First stop band of a dielectric stack of six layers

An infinite stack of period 1 has thicknesses d = 0.15, 0.05, 0.4, 0.1, 0.1 and 0.2 and permittivities ε = 3, 16, 4, 12, 2 and 12. Let ν be the period over the vacuum wavelength, and λ = (2πν)². At normal incidence −(p u′)′ = λ w u, with p = 1 and w = ε. Bound the edges ν₁ and ν₂ of the first gap.

Bounds are rounded outwards (lower ones down, upper ones up). Percentages come from the printed numbers, and those after “at least” are rounded down.

The edges are the two lowest antiperiodic eigenvalues λⱼ = 1/xⱼ, and by Hadamard's theorem the period's transfer matrix has (2 + tr T)/4 = Π(1 − λxⱼ). A layer with r = d/p, m = wd and φ² = λrm multiplies (u, pu′) by [[cos φ, r sin φ/φ], [−λm sin φ/φ, cos φ]]. The running product T is a power series with exact rational coefficients, shown here cut short and rounded:

through layer | r | m | T₁₁ | T₁₂ | T₂₁ | T₂₂
1 | 0.15 | 0.45 | 1 − 0.03375λ + 0.00018984λ² | 0.15 − 0.0016875λ | −0.45λ + 0.0050625λ² | 1 − 0.03375λ + 0.00018984λ²
2 | 0.05 | 0.8 | 1 − 0.07625λ + 0.0013346λ² | 0.2 − 0.0067083λ | −1.25λ + 0.046396λ² | 1 − 0.17375λ + 0.0030815λ²
3 | 0.4 | 1.6 | 1 − 0.89625λ + 0.11469λ² | 0.6 − 0.182875λ | −2.85λ + 0.73906λ² | 1 − 0.81375λ + 0.12061λ²
4 | 0.1 | 1.2 | 1 − 1.2413λ + 0.24867λ² | 0.7 − 0.30225λ | −4.05λ + 2.0096λ² | 1 − 1.5938λ + 0.40389λ²
5 | 0.1 | 0.2 | 1 − 1.6563λ + 0.46341λ² | 0.8 − 0.46896λ | −4.25λ + 2.2990λ² | 1 − 1.7438λ + 0.48076λ²
6 | 0.2 | 2.4 | 1 − 2.7463λ + 1.3983λ² | 1 − 1.0257λ | −6.65λ + 7.4860λ² | 1 − 3.9038λ + 2.1880λ²

The full, unrounded product has
(2 + tr T)/4 ≈ 1 − 1.6625 λ + 0.896566536 λ² − 0.190405838 λ³ + 0.0212588522 λ⁴ − 0.00145633431 λ⁵ + …

The xⱼ are the Green's operator's eigenvalues, all positive, and Newton's identities give its traces sₙ = Σ xⱼⁿ:
s₁ = Σr Σm/4 = 1×6.65/4 = 1.6625
s₂ ≈ 1.6625 s₁ − 0.896566536 × 2 ≈ 0.970773178
s₃ ≈ 1.6625 s₂ − 0.896566536 s₁ + 0.190405838 × 3 ≈ 0.694586056
s₄ ≈ 1.6625 s₃ − 0.896566536 s₂ + 0.190405838 s₁ − 0.0212588522 × 4 ≈ 0.515900870
s₅ ≈ 1.6625 s₄ − 0.896566536 s₃ + 0.190405838 s₂ − 0.0212588522 s₁ + 0.00145633431 × 5 ≈ 0.391722292

Since x₁ ≤ s₁, ν₁ ≥ 0.123 (Lyapunov, Krein). The ratio sₙ/sₙ₋₁ bounds x₁ from below, being a weighted mean of the xⱼ. Likewise the roots of (s₃ − xs₂)(s₅ − xs₄) = (s₄ − xs₃)² are Ritz values, and bound x₁ and x₂ from below. From these s₂ to s₅, x² − 1.1939268x + 0.32281904 ≈ 0, so x₁ ≥ 0.78011 and x₂ ≥ 0.413. Each leaves less of s₅ for the other: x₁⁵ + x₂⁵ ≤ s₅, with x₂ ≤ x₁, gives x₁ ≤ 0.82393 and x₂ ≤ 0.635. The exact traces confirm all four. Without rounding, in terms of ν = 1/(2π√x), and ending at other traces, against a true gap of about 0.036305 (uncertified, from the roots of 2 + tr T):

last trace | ν₁ | ν₂ | share of the gap proved
1 | ≥ 0.123 | ≥ 0.174 | none
2 | [0.160, 0.209] | ≥ 0.190 | none
3 | [0.169, 0.189] | ≥ 0.191 | 5.51%
4 | [0.172, 0.185] | [0.194, 0.468] | 24.8%
5 | [0.1753, 0.1802] | [0.199, 0.248] | 51.8%
6 | [0.17698, 0.17783] | [0.2089, 0.2183] | 85.6%
7 | [0.177293, 0.177391] | [0.2127, 0.2144] | 97.3%
8 | [0.177329, 0.177341] | [0.21349, 0.21375] | 99.6%
9 | [0.1773333, 0.1773346] | [0.213615, 0.213657] | 99.9%

Nine traces take 18 ms and forbid 0.1773346 < ν < 0.213615, a band 19% as wide as its central frequency. By their upper bounds, the two edges supply at least 48% and 33% of s₁, and 75% and 24% of s₃. The travel time is Σ√(rm) ≈ 0.260 + 0.200 + 0.800 + 0.346 + 0.141 + 0.693, so Bragg's condition gives ν ≈ 0.205, inside the gap.